Two-electron density-matrix bounds for aminoborane (H₂BNH₂) with B–H at 2.4 Å, (10e, 10o)

The model geometry is planar C2v, with these bond lengths in Å: B–N 1.39; B–H1, B–H2 1.21; N–H3, N–H4 1.01. Angles: H1–B–N 119°, H3–N–B 123°. From there B–H1 and B–H2 are set to 2.4 Å, the pieces moving rigidly. H is the Coulomb Hamiltonian of 10 electrons in the 10 natural orbitals of a ¹A₁ CASSCF/cc-pVDZ solution, with 3 inner orbitals (3 a₁) kept full. This finite model is defined by its integrals in double precision, and its lower bounds say nothing about the continuum.

Orbitals (C2v labels; main atomic weights):
1 (a₁): σ(N–H); N 2p 38%, H3/H4 1s 35%
2 (b₂): σ(N–H); N 2p 61%, H3/H4 1s 35%
3 (b₁): π(B–N); N 2p 81%, B 2p 18%
4 (a₁): σ(B–H); B 2s 40%, H1/H2 1s 34%
5 (b₂): σ(B–H); H1/H2 1s 72%, B 2p 26%
6 (a₁): σ*(B–H); H1/H2 1s 65%, B 2s 23%
7 (b₂): σ*(B–H); B 2p 69%, H1/H2 1s 27%
8 (b₁): π*(B–N); B 2p 51%, N 2p 15%, non-valence 34%
9 (a₁): σ*(N–H); H3/H4 1s 58%, N 2s 18%
10 (b₂): σ*(N–H); H3/H4 1s 56%, N 2p 33%

The determinant Φ with occupations |2222200000⟩ lies at −81.1689 hartree. E is H's lowest singlet eigenvalue, in millihartree (mEh) from there, and −E will be called the correlation energy. How closely does each positivity condition bound E, and what does it forbid?

Energy bounds are rounded outwards (lower ones down, upper ones up). The gaps and percentages that follow come from the printed numbers, and are rounded down where marked ≥.

⟨H⟩ is linear in the one- and two-electron density matrices (the moments), so its minimum under conditions that every state obeys is a lower bound, here certified in interval arithmetic. The minimizing moments are called the optimum. With annihilators a, occupations n = a†a and their total N, ⟨B†B⟩ ≥ 0 for any linear combination B of monomials aa (D), a†a† (Q) or a†a (G). For aaa (T1) or a†aa (T2), the three-electron terms cancel in ⟨B†B + BB†⟩ ≥ 0. The moments are spin-invariant, and obey the sum rules ⟨X(N − 10)⟩ = ⟨XS_z⟩ = 0 for X = 1 or a†a. So the 10 electrons form 15 singlet and 30 triplet pairs, as do the 10 holes. The 806 distinct moments fill blocks of these sizes.
operators | A₁ | A₂ | B₁ | B₂
D, Q, spin 0 | 23 | 8 | 8 | 16
D, Q, spin 1 | 13 | 8 | 8 | 16
G, spin 0 | 36 | 16 | 16 | 32
G, spin 1 | 36 | 16 | 16 | 32
T1, spin 1/2 | 100 | 64 | 66 | 100
T1, spin 3/2 | 32 | 32 | 24 | 32
T2, spin 1/2 | 304 | 192 | 200 | 304
T2, spin 3/2 | 132 | 96 | 90 | 132

H couples Φ by V = 118 mEh to a function with occupations |2222020000⟩ that lies Δ = 243 above it, so those two alone reach about Δ/2 − √(V² + Δ²/4) = −48. Full CI (5,068 ¹A₁ functions) gives a state Ψ with the leading weights |2222200000⟩ 0.710, |2222020000⟩ 0.122, |2221111000⟩ 0.091, |2220220000⟩ 0.015, |2220022000⟩ 0.0085, |2220202000⟩ 0.0083 and occupations 1.980, 1.978, 1.973, 1.833, 1.616, 0.402, 0.149, 0.027, 0.022, 0.020. Ψ proves E ≤ −200.682 and is numerically exact, so a lower bound's gap to that is its own slack. Among cheaper upper bounds, CISD (111 functions) gives −170, CISDT (555 functions) gives −173 and CISDTQ (1,745 functions) gives −198.88.

In the ladder, Pauli caps each spin orbital at one electron. An eigenvalue is the least value of a condition's mean square over B with coefficients of norm 1, and the last column has those below −10⁻⁵ of the next two conditions, at each optimum.
conditions | E ≥ | gap | gap over −E | seconds | eigenvalues
D | −6905 | 6704.318 | 3341% | 0.4 | Q −3.9, G −20
D+Pauli | −5742 | 5541.318 | 2761% | 0.4 | Q −1.0, G −7.1
DQ | −2065 | 1864.318 | 929% | 0.5 | G −3.9, T1 −0.50
DG | −222.1 | 21.418 | 11% | 0.6 | Q −0.056, T1 −0.059
DQG | −215.25 | 14.568 | 7.3% | 0.7 | T1 −0.016, T2 −0.023
DQG+T1 | −204.91 | 4.228 | 2.1% | 1.1 | T2 −0.0046
DQG+T2 | −201.107 | 0.425 | 0.21% | 10 | T1 −0.00004
DQG+T1+T2 | −201.104 | 0.422 | 0.21% | 9.6 | –

D alone lets orbital 4 [σ(B–H)] hold 4.55 electrons, and Pauli closes 17% of the D gap.

The D+Pauli optimum violates Q, for example on orbital 5 [σ(B–H)]. For B = a†₅↑a†₅↓, B†B = (1−n₅↑)(1−n₅↓) = 1 − n₅↑ − n₅↓ + n₅↑n₅↓ has the mean 0.143 in Ψ, but −0.844 in that optimum. In all, Q closes 66% of the D+Pauli gap. Imposing this inequality alone gives E ≥ −5591, or 4.1% of the gain from Q.

The DQ optimum violates G, for example on orbitals 4 [σ(B–H)] and 10 [σ*(N–H)]. For B = a†₄↑a₁₀↑, B†B = (1−n₄↑)n₁₀↑ = n₁₀↑ − n₄↑n₁₀↑ has the mean 0.001 in Ψ, but −0.736 in that optimum. In all, G closes 99.2% of the DQ gap. Imposing this inequality alone gains next to nothing. All of G on these 2 orbitals gains next to nothing.

The DG optimum violates Q, for example on orbitals 4, 5 [σ(B–H)] and 6 [σ*(B–H)]. Take B₁ = a†₆↑a†₆↓, B₂ = a†₅↑a†₅↓ and B₃ = a†₄↑a†₄↓.
rounded mean of | Ψ | DG
B₁†B₁ = (1−n₆↑)(1−n₆↓) = 1 − n₆↑ − n₆↓ + n₆↑n₆↓ | 0.750 | 0.739
B₂†B₂ = (1−n₅↑)(1−n₅↓) = 1 − n₅↑ − n₅↓ + n₅↑n₅↓ | 0.143 | 0.140
B₃†B₃ = (1−n₄↑)(1−n₄↓) = 1 − n₄↑ − n₄↓ + n₄↑n₄↓ | 0.035 | 0.038
B₁†B₂ = a₆↓a₆↑a†₅↑a†₅↓ = a†₅↑a†₅↓a₆↓a₆↑ | −0.313 | −0.332
B₁†B₃ = a₆↓a₆↑a†₄↑a†₄↓ = a†₄↑a†₄↓a₆↓a₆↑ | −0.115 | −0.156
B₂†B₃ = a₅↓a₅↑a†₄↑a†₄↓ = a†₄↑a†₄↓a₅↓a₅↑ | 0.052 | 0.037
For B = B₁ + 2B₂ + 2B₃, the last column gives ⟨B†B⟩ = 0.739 + 4×0.140 + 4×0.038 − 4×0.332 − 4×0.156 + 8×0.037 = −0.205, against 0.166 in Ψ. In all, Q closes 32% of the DG gap. Imposing this 3×3 block alone gains next to nothing. All of Q on these 3 orbitals gives E ≥ −221.8, or 4.4% of the gain from Q.

The DQG optimum violates T1, for example on orbitals 4, 5 [σ(B–H)] and 6, 7 [σ*(B–H)]. Take B₁ = a₆↓a₆↑a₅↑ and B₂ = a₇↑a₆↑a₄↓ (braces are anticommutators).
rounded mean of | Ψ | DQG
{B₁†, B₁} = n₅↑n₆↑n₆↓ + (1−n₅↑)(1−n₆↑)(1−n₆↓) = 1 − n₅↑ − n₆↑ − n₆↓ + n₅↑n₆↑ + n₅↑n₆↓ + n₆↑n₆↓ | 0.023 | 0.018
{B₂†, B₂} = n₄↓n₆↑n₇↑ + (1−n₄↓)(1−n₆↑)(1−n₇↑) | 0.006 | 0.001
{B₁†, B₂} = [n₆↑ + (1−n₆↑)]a†₅↑a†₆↓a₇↑a₄↓ = a†₅↑a†₆↓a₇↑a₄↓ | −0.009 | −0.014
In the last column the cross term's size exceeds the Cauchy–Schwarz limit √(0.018×0.001) = 0.004. For B = B₁ + B₂, ⟨B†B + BB†⟩ = 0.018 + 0.001 − 2×0.014 = −0.009, against 0.011 in Ψ. In all, T1 closes 71% of the DQG gap. Imposing this 2×2 block alone gives E ≥ −214.92, or 3.2% of the gain from T1. All of T1 on these 4 orbitals gives E ≥ −213.64, or 16% of that gain.

The DQG optimum violates T2, for example on orbitals 4 [σ(B–H)] and 6, 7 [σ*(B–H)]. Take B₁ = a†₄↓a₆↑a₄↑ and B₂ = a†₇↓a₇↑a₆↑.
rounded mean of | Ψ | DQG
{B₁†, B₁} = n₄↑(1−n₄↓)n₆↑ + (1−n₄↑)n₄↓(1−n₆↑) = n₄↓ − n₄↑n₄↓ + n₄↑n₆↑ − n₄↓n₆↑ | 0.031 | 0.020
{B₂†, B₂} = n₆↑n₇↑(1−n₇↓) + (1−n₆↑)(1−n₇↑)n₇↓ | 0.006 | 0.001
{B₁†, B₂} = −[n₆↑ + (1−n₆↑)]a†₄↑a†₇↓a₇↑a₄↓ = −a†₄↑a†₇↓a₇↑a₄↓ | −0.012 | −0.014
In the last column the cross term's size exceeds the Cauchy–Schwarz limit √(0.020×0.001) = 0.004. For B = B₁ + B₂, ⟨B†B + BB†⟩ = 0.020 + 0.001 − 2×0.014 = −0.007, against 0.013 in Ψ. In all, T2 closes 97% of the DQG gap. Imposing this 2×2 block alone gives E ≥ −214.89, or 2.5% of the gain from T2. All of T2 on these 3 orbitals gives E ≥ −214.85, or 2.8% of that gain.

The DQG+T1 optimum violates T2, for example on orbitals 1 [σ(N–H)], 3 [π(B–N)], 4 [σ(B–H)], 6 [σ*(B–H)], 8 [π*(B–N)] and 9 [σ*(N–H)]. Take B₁ = a†₆↓a₈↑a₄↑, B₂ = a†₉↓a₈↑a₁↑ and B₃ = a†₈↓a₈↑a₃↑.
rounded mean of | Ψ | DQG+T1
{B₁†, B₁} = n₄↑(1−n₆↓)n₈↑ + (1−n₄↑)n₆↓(1−n₈↑) = n₆↓ − n₄↑n₆↓ + n₄↑n₈↑ − n₆↓n₈↑ | 0.0509 | 0.0483
{B₂†, B₂} = n₁↑n₈↑(1−n₉↓) + (1−n₁↑)(1−n₈↑)n₉↓ | 0.0153 | 0.0154
{B₃†, B₃} = n₃↑n₈↑(1−n₈↓) + (1−n₃↑)(1−n₈↑)n₈↓ | 0.0012 | 0.0011
{B₁†, B₂} = −[n₈↑ + (1−n₈↑)]a†₄↑a†₉↓a₆↓a₁↑ = −a†₄↑a†₉↓a₆↓a₁↑ | 0.0006 | 0.0005
{B₁†, B₃} = −[n₈↑ + (1−n₈↑)]a†₄↑a†₈↓a₆↓a₃↑ = −a†₄↑a†₈↓a₆↓a₃↑ | 0.0030 | 0.0066
{B₂†, B₃} = −[n₈↑ + (1−n₈↑)]a†₁↑a†₈↓a₉↓a₃↑ = −a†₁↑a†₈↓a₉↓a₃↑ | 0.0031 | 0.0039
For B = B₁ + B₂ − 5B₃, the last column gives ⟨B†B + BB†⟩ = 0.0483 + 0.0154 + 25×0.0011 + 2×0.0005 − 10×0.0066 − 10×0.0039 = −0.0128, against 0.0364 in Ψ. In all, T2 closes 90% of the DQG+T1 gap. Imposing this 3×3 block alone gives E ≥ −204.86, or 1.3% of the gain from T2. All of T2 on these 6 orbitals gives E ≥ −204.77, or 3.7% of that gain.

The optima's moments, here and above, are uncertified. In this selection, n with no arrow counts both spins, and S is an orbital's spin.
rounded mean of | Ψ | DQG+T1+T2 | DQG+T1 | DQG | DQ
n₁ | 1.980 | 1.980 | 1.979 | 1.976 | 1.013
n₂ | 1.978 | 1.978 | 1.976 | 1.975 | 1.013
n₃ | 1.973 | 1.972 | 1.967 | 1.964 | 1.122
n₄ | 1.833 | 1.833 | 1.832 | 1.832 | 1.000
n₅ | 1.616 | 1.616 | 1.617 | 1.607 | 1.000
n₆ | 0.402 | 0.403 | 0.406 | 0.411 | 1.000
n₇ | 0.149 | 0.149 | 0.148 | 0.152 | 1.000
n₈ | 0.027 | 0.028 | 0.029 | 0.035 | 0.878
n₉ | 0.022 | 0.022 | 0.024 | 0.025 | 0.987
n₁₀ | 0.020 | 0.020 | 0.021 | 0.024 | 0.987
a†₆↑a†₆↓a₅↓a₅↑ | −0.313 | −0.313 | −0.312 | −0.324 | 0.001
a†₆↑a†₆↓a₄↓a₄↑ | −0.115 | −0.116 | −0.115 | −0.124 | 0.002
a†₇↑a†₇↓a₄↓a₄↑ | −0.113 | −0.112 | −0.112 | −0.135 | 0.008
S₄·S₅ | −0.064 | −0.063 | −0.064 | −0.054 | −0.005
S₄·S₆ | −0.027 | −0.027 | −0.028 | −0.029 | −0.004

So −201.104 ≤ E ≤ −200.682. CISD provably holds at least 170/215.25 ≥ 78.9% of the correlation energy by DQG, and 170/201.104 ≥ 84.5% by DQG+T1+T2.